Anticommutation bounds for the Kitaev–Ising model on a 14-site fragment of the honeycomb lattice

With Pauli matrices X, Y, Z on 14 sites, H is the sum of
ZᵢZⱼ + 4XᵢXⱼ on i–j = 1–3, 4–5, 7–9, 11–13, 12–14
ZᵢZⱼ + 4YᵢYⱼ on i–j = 3–4, 5–6, 8–10, 9–12
5ZᵢZⱼ on i–j = 2–4, 5–7, 6–8, 9–10, 11–12
Bound its lowest eigenvalue E₀.

Bounds, including those on the stars' eigenvalues, are rounded outwards (lower ones down, upper ones up). Percentages come from the printed bounds.

The 23 terms alone give E₀ ≥ −9×1 − 9×4 − 5×5 = −70. If strings P anticommute in pairs, (Σ cP)² = Σ c². Split H into such groups, and add up their minima:
  4X₁X₃ + Z₃Z₄ ≥ −√17
  4X₄X₅ + 4Y₅Y₆ + 5Z₅Z₇ ≥ −√57
  4X₇X₉ + 4Y₉Y₁₂ + 5Z₉Z₁₀ ≥ −√57
  4X₁₁X₁₃ + 5Z₁₁Z₁₂ ≥ −√41
  4X₁₂X₁₄ + Z₉Z₁₂ ≥ −√17
  4Y₃Y₄ + 5Z₂Z₄ ≥ −√41
  4Y₈Y₁₀ + 5Z₆Z₈ ≥ −√41
  the 7 terms left, one by one, ≥ −7
So E₀ ≥ −7×1 − 2×√17 − 2×√57 − 3×√41 ≥ −49.556.

Halving some terms between two groups does better:
  4X₁X₃ + Z₃Z₄ ≥ −√17
  2X₄X₅ + 4Y₃Y₄ + 5Z₂Z₄ ≥ −√45
  2X₄X₅ + 4Y₅Y₆ + 5Z₅Z₇ ≥ −√45
  4X₇X₉ + 2Y₉Y₁₂ + 5Z₉Z₁₀ ≥ −√45
  4X₁₁X₁₃ + 2.5Z₁₁Z₁₂ ≥ −√22.25
  2X₁₂X₁₄ + Z₉Z₁₂ ≥ −√5
  2X₁₂X₁₄ + 2Y₉Y₁₂ + 2.5Z₁₁Z₁₂ ≥ −√14.25
  4Y₈Y₁₀ + 5Z₆Z₈ ≥ −√41
  the 7 terms left, one by one, ≥ −7
So E₀ ≥ −7×1 − √17 − 3×√45 − √22.25 − √5 − √14.25 − √41 ≥ −48.379.

Or split H into stars, each with half of each of one site's bonds. Their lowest eigenvalues are at least −2.5 for {1,2,13,14}, −3.373 for {3}, −4.624 for {4,5,9,12} and −3.702 for {6,7,8,10,11}, so E₀ ≥ −50.379.

From above, take a stabilizer state with Z₁Z₃ = X₁X₃ = Z₄Z₅ = Z₇Z₉ = Z₁₁Z₁₃ = X₁₁X₁₃ = Z₁₂Z₁₄ = X₁₂X₁₄ = Z₅Z₆ = Z₈Z₁₀ = Z₂Z₄ = Z₅Z₇ = Z₆Z₈ = −1. Then Z₉Z₁₀ = Z₇Z₉·Z₅Z₆·Z₈Z₁₀·Z₅Z₇·Z₆Z₈ = −1. The other 9 terms average 0, as each anticommutes with one of these (X₄X₅ with Z₅Z₆, X₇X₉ with Z₅Z₇, Z₃Z₄ with X₁X₃, Y₃Y₄ with Z₁Z₃, Y₅Y₆ with Z₄Z₅, Y₈Y₁₀ with Z₆Z₈, Z₉Z₁₂ with X₁₂X₁₄, Y₉Y₁₂ with Z₇Z₉, …). So E₀ ≤ −4×5 − 3×4 − 7×1 = −39.

A Lanczos vector on 16,384 states certifies E₀ ≤ −45.27701. Relative to that upper bound, the groups are 6.9% off, the stars 11% and the stabilizer state 14%. A moment bound minimizes ⟨H⟩ requiring only ⟨O†O⟩ ≥ 0, for O in the span of 1 and:
  the 42 single Paulis (127 moments after symmetry): no gain over −70
  the 23 terms, knowing only which anticommute (Lovász): E₀ ≥ −47.472, 4.8% off
  the terms, with their true products (248 moments): E₀ ≥ −47.472, 4.8% off
  + all strings on a site or bond (726 moments, 0.3 s): E₀ ≥ −45.955, 1.5% off
  + products of touching terms (1473 moments, 1 s): E₀ ≥ −45.410, 0.29% off

Uncertified means of each type of term:
term | Lovász | last relaxation | a ground state
ZZ on 1–3, 4–5, 7–9, … | −0.929 | −0.905 | −0.907
XX | −0.673 | −0.660 | −0.661
ZZ on 3–4, 5–6, 8–10, … | −0.762 | −0.638 | −0.625
YY | −0.478 | −0.402 | −0.393
ZZ on 2–4, 5–7, 6–8, … | −0.747 | −0.748 | −0.750